A one-dimensional cluster A₂B₂C with contact forces

The real line holds two bosons A of mass 1, two bosons B of mass 1 and one particle C of mass 4. H = Σpᵢ²/2mᵢ + Σgᵢⱼδ(xᵢ − xⱼ) over ten pairs (ħ = 1), where g(AA) = −1, g(AB) = −3, g(AC) = 0, g(BB) = 1 and g(BC) = −3. Is A₂B₂C stable, and where is the bottom E of its spectrum?

Decimal bounds, including those on the margin of stability, are rounded outwards (lower ones down, upper ones up). Percentages come from the printed bounds.

A pair of reduced mass μ has the cusp exp(−κ|x|), with κ = −μg: κ(AA) = 1 × 1/2 = 1/2, κ(AB) = 3 × 1/2 = 3/2, κ(AC) = 0 × 4/5 = 0, κ(BB) = −1 × 1/2 = −1/2 and κ(BC) = 3 × 4/5 = 12/5. So A₂ is bound at −½ × 1/2 × 1 = −1/4, AB is bound at −½ × 3/2 × 3 = −9/4 and BC is bound at −½ × 12/5 × 3 = −18/5.

Hall–Post: the internal kinetic energy is the sum of the pairs' relative ones with weights (mᵢ + mⱼ)/8, and each weight divides that pair's energy. Dropping the BB repulsion leaves E ≥ −(1/4)/(1/4) − 4 × (9/4)/(1/4) − 2 × (18/5)/(5/8) = −1213/25 = −48.5200.

Barta: E is at least the least Hψ/ψ of any positive ψ. The product ψ of the ten cusps cancels every δ, and decays in each gap at the rate a = Σκ of the pairs spanning it. With vᵢ = −∂ᵢ ln ψ/mᵢ, the 16 orderings up to reflection have
ordering | a | v | Hψ/ψ = −Σ½mv² | probability, rounded to sum to 1
AABBC | 7/2, 6, 49/10, 24/5 | −7/2, −5/2, 11/10, 1/10, 6/5 | −637/50 | 0.0873
AABCB | 7/2, 6, 49/10, 49/10 | −7/2, −5/2, 11/10, 0, 49/10 | −1093/50 | 0.0856
AACBB | 7/2, 6, 54/5, 49/10 | −7/2, −5/2, −6/5, 59/10, 49/10 | −2077/50 | 0.0388
ABABC | 7/2, 27/5, 49/10, 24/5 | −7/2, −19/10, 1/2, 1/10, 6/5 | −547/50 | 0.0970
ABACB | 7/2, 27/5, 49/10, 49/10 | −7/2, −19/10, 1/2, 0, 49/10 | −1003/50 | 0.0951
ABBAC | 7/2, 27/5, 83/10, 24/5 | −7/2, −19/10, −29/10, 7/2, 6/5 | −1057/50 | 0.0573
ABBCA | 7/2, 27/5, 83/10, 7/2 | −7/2, −19/10, −29/10, 6/5, 7/2 | −1057/50 | 0.0786
ABCAB | 7/2, 27/5, 27/5, 49/10 | −7/2, −19/10, 0, 1/2, 49/10 | −1003/50 | 0.0863
ABCBA | 7/2, 27/5, 27/5, 7/2 | −7/2, −19/10, 0, 19/10, 7/2 | −793/50 | 0.0604
ACABB | 7/2, 83/10, 54/5, 49/10 | −7/2, −6/5, −5/2, 59/10, 49/10 | −2077/50 | 0.0281
ACBAB | 7/2, 83/10, 27/5, 49/10 | −7/2, −6/5, 29/10, 1/2, 49/10 | −1267/50 | 0.0561
BAABC | 49/10, 27/5, 49/10, 24/5 | −49/10, −1/2, 1/2, 1/10, 6/5 | −757/50 | 0.0693
BAACB | 49/10, 27/5, 49/10, 49/10 | −49/10, −1/2, 1/2, 0, 49/10 | −1213/50 | 0.0679
BABAC | 49/10, 27/5, 83/10, 24/5 | −49/10, −1/2, −29/10, 7/2, 6/5 | −1267/50 | 0.0409
BACAB | 49/10, 27/5, 27/5, 49/10 | −49/10, −1/2, 0, 1/2, 49/10 | −1213/50 | 0.0308
BBAAC | 49/10, 54/5, 83/10, 24/5 | −49/10, −59/10, 5/2, 7/2, 6/5 | −2077/50 | 0.0205
The least value, in AACBB, ACABB and BBAAC, proves E ≥ −2077/50 = −41.5400. The probabilities go as 1/Πa, halved for ABCBA and BACAB with no separate mirror image, and averaging with their unrounded values gives E ≤ −21.0448.

The v need not be a gradient. Squaring ∂ᵢ + mᵢvᵢ proves E ≥ −max Σ½mv² whenever the separation speeds of two neighbours, before and after their exchange, add up to at least −2g: 2 for AA, 6 for AB, 0 for AC, −2 for BB and 6 for BC. The optimum rounds to this, with v reversed and negated in mirror images.
ordering | v | Σ½mv²
AABBC | −4.36, −3.36, 0.58, −0.42, 1.88 | 22.4748
AABCB | −3.94, −2.94, −0.14, 0.66, 4.36 | 22.4694
AACBB | −2.82, −1.82, −0.79, 4.41, 3.41 | 22.4187
ABABC | −4.93, −2.43, −0.37, 0.06, 1.91 | 22.47135
ABACB | −4.24, −2.39, 0.81, 0.33, 4.48 | 22.4259
ABBAC | −4.49, −1.44, −2.44, 3.13, 1.31 | 22.4243
ABBCA | −4.4, −1.52, −2.52, 1.32, 3.14 | 22.425
ABCAB | −3.99, −2.49, 0.26, 0.74, 4.68 | 22.4203
ABCBA | −4.22, −2.16, 0, 2.16, 4.22 | 22.474
ACABB | −2.45, −0.89, −1.92, 4.47, 3.47 | 22.43955
ACBAB | −3.14, −1.28, 1.97, 1.58, 4.7 | 22.44025
BAABC | −5.24, −1.74, −0.74, 0.34, 1.85 | 22.4192
BAACB | −4.8, −0.65, 0.35, 0.12, 4.61 | 22.44735
BABAC | −4.71, −1.76, −1.78, 3.14, 1.28 | 22.43165
BACAB | −4.73, −0.23, 0, 0.23, 4.73 | 22.4258
BBAAC | −3.48, −4.48, 1.54, 2.54, 0.98 | 22.4228
In ABCAB, for instance, AB has 1.5 + 4.5 = 6 with BACAB, BC has 2.75 + 3.25 = 6 with ACBAB, CA has 0.48 − 0.48 = 0 with ABACB and AB has 3.94 + 2.06 = 6 with ABCBA. Hence E ≥ −22.4748.

For an upper bound, let the rate in a gap depend freely on the two groups that it separates: a = 3.8 for A–AB₂C, 4.7 for B–A₂BC, 5.9 for C–A₂B₂, 6.4 for A₂–B₂C, 5.9 for AB–ABC, 8.3 for AC–AB₂, 9.5 for B₂–A₂C and 5.9 for BC–A₂B.
ordering | probability, rounded to sum to 1 | v | Σ½mv² | contacts Σga
AABBC | 0.0677 | −3.8, −2.6, 0.5, 0, 1.475 | 15.08 | −3.8 − 19.2 + 5.9 − 17.7 = −34.8
AABCB | 0.0850 | −3.8, −2.6, 0.5, 0.3, 4.7 | 21.95 | −3.8 − 19.2 − 17.7 − 14.1 = −54.8
AACBB | 0.0528 | −3.8, −2.6, −0.775, 4.8, 4.7 | 34.37 | −3.8 − 28.5 + 4.7 = −27.6
ABABC | 0.0735 | −3.8, −2.1, 0, 0, 1.475 | 13.78 | −11.4 − 17.7 − 17.7 − 17.7 = −64.5
ABACB | 0.0923 | −3.8, −2.1, 0, 0.3, 4.7 | 20.65 | −11.4 − 17.7 − 14.1 = −43.2
ABBAC | 0.0522 | −3.8, −2.1, −2.4, 2.4, 1.475 | 19.54 | −11.4 + 5.9 − 24.9 = −30.4
ABBCA | 0.0811 | −3.8, −2.1, −2.4, 1.125, 3.8 | 22.06 | −11.4 + 5.9 − 24.9 = −30.4
ABCAB | 0.0923 | −3.8, −2.1, 0, 1.2, 4.7 | 21.19 | −11.4 − 17.7 − 14.1 = −43.2
ABCBA | 0.0571 | −3.8, −2.1, 0, 2.1, 3.8 | 18.85 | −11.4 − 17.7 − 17.7 − 11.4 = −58.2
ACABB | 0.0407 | −3.8, −1.125, −1.2, 4.8, 4.7 | 33.04 | −28.5 + 4.7 = −23.8
ACBAB | 0.0656 | −3.8, −1.125, 2.4, 1.2, 4.7 | 24.40 | −24.9 − 17.7 − 14.1 = −56.7
BAABC | 0.0594 | −4.7, −1.2, 0, 0, 1.475 | 16.12 | −14.1 − 5.9 − 17.7 − 17.7 = −55.4
BAACB | 0.0746 | −4.7, −1.2, 0, 0.3, 4.7 | 22.99 | −14.1 − 5.9 − 14.1 = −34.1
BABAC | 0.0422 | −4.7, −1.2, −2.4, 2.4, 1.475 | 21.88 | −14.1 − 17.7 − 24.9 = −56.7
BACAB | 0.0373 | −4.7, −1.2, 0, 1.2, 4.7 | 23.53 | −14.1 − 14.1 = −28.2
BBAAC | 0.0262 | −4.7, −4.8, 1.2, 2.4, 1.475 | 30.52 | 4.7 − 28.5 − 8.3 = −32.1
The unrounded entries give E ≤ −21.6902, and sums of 3, 8 and 24 such functions, with identical particles told apart and then symmetrized, give −21.8015, −21.9279 and −21.9865 (4.1 s).

Against E ≤ −21.9865, relative gaps are 121% for Hall–Post, 89% for Barta and 2.1% for the unrounded v, whose bound is −22.4389 (50 ms). Dropping the BB repulsion lowers that to −24.278. Uncertified, the optimum's multipliers (and the trial state) give probability 0.094 (0.095) to ABCAB, 0.088 (0.090) to ABACB and 0.085 (0.088) to AABCB, the trial state's three likeliest orderings, while ⟨δ⟩ is 1.75 (1.79) for AA, 2.24 (2.19) for AB, 1.88 (1.99) for AC, 1.69 (1.71) for BB and 2.99 (2.93) for BC.

The same bound on the fragments gives thresholds of at least −13.1670 for A + AB₂C, at least −11.4818 for C + A₂B₂, at least −10.6916 for B + A₂BC, at least −9.4196 for BC + A₂B, at least −8.8106 for AB + ABC, at least −6.5000 for A₂ + B₂C, at least −4.2122 for AC + AB₂ and at least −0.2501 for B₂ + A₂C. So A₂B₂C is stable, by at least 8.8195, or about 40% of |E|.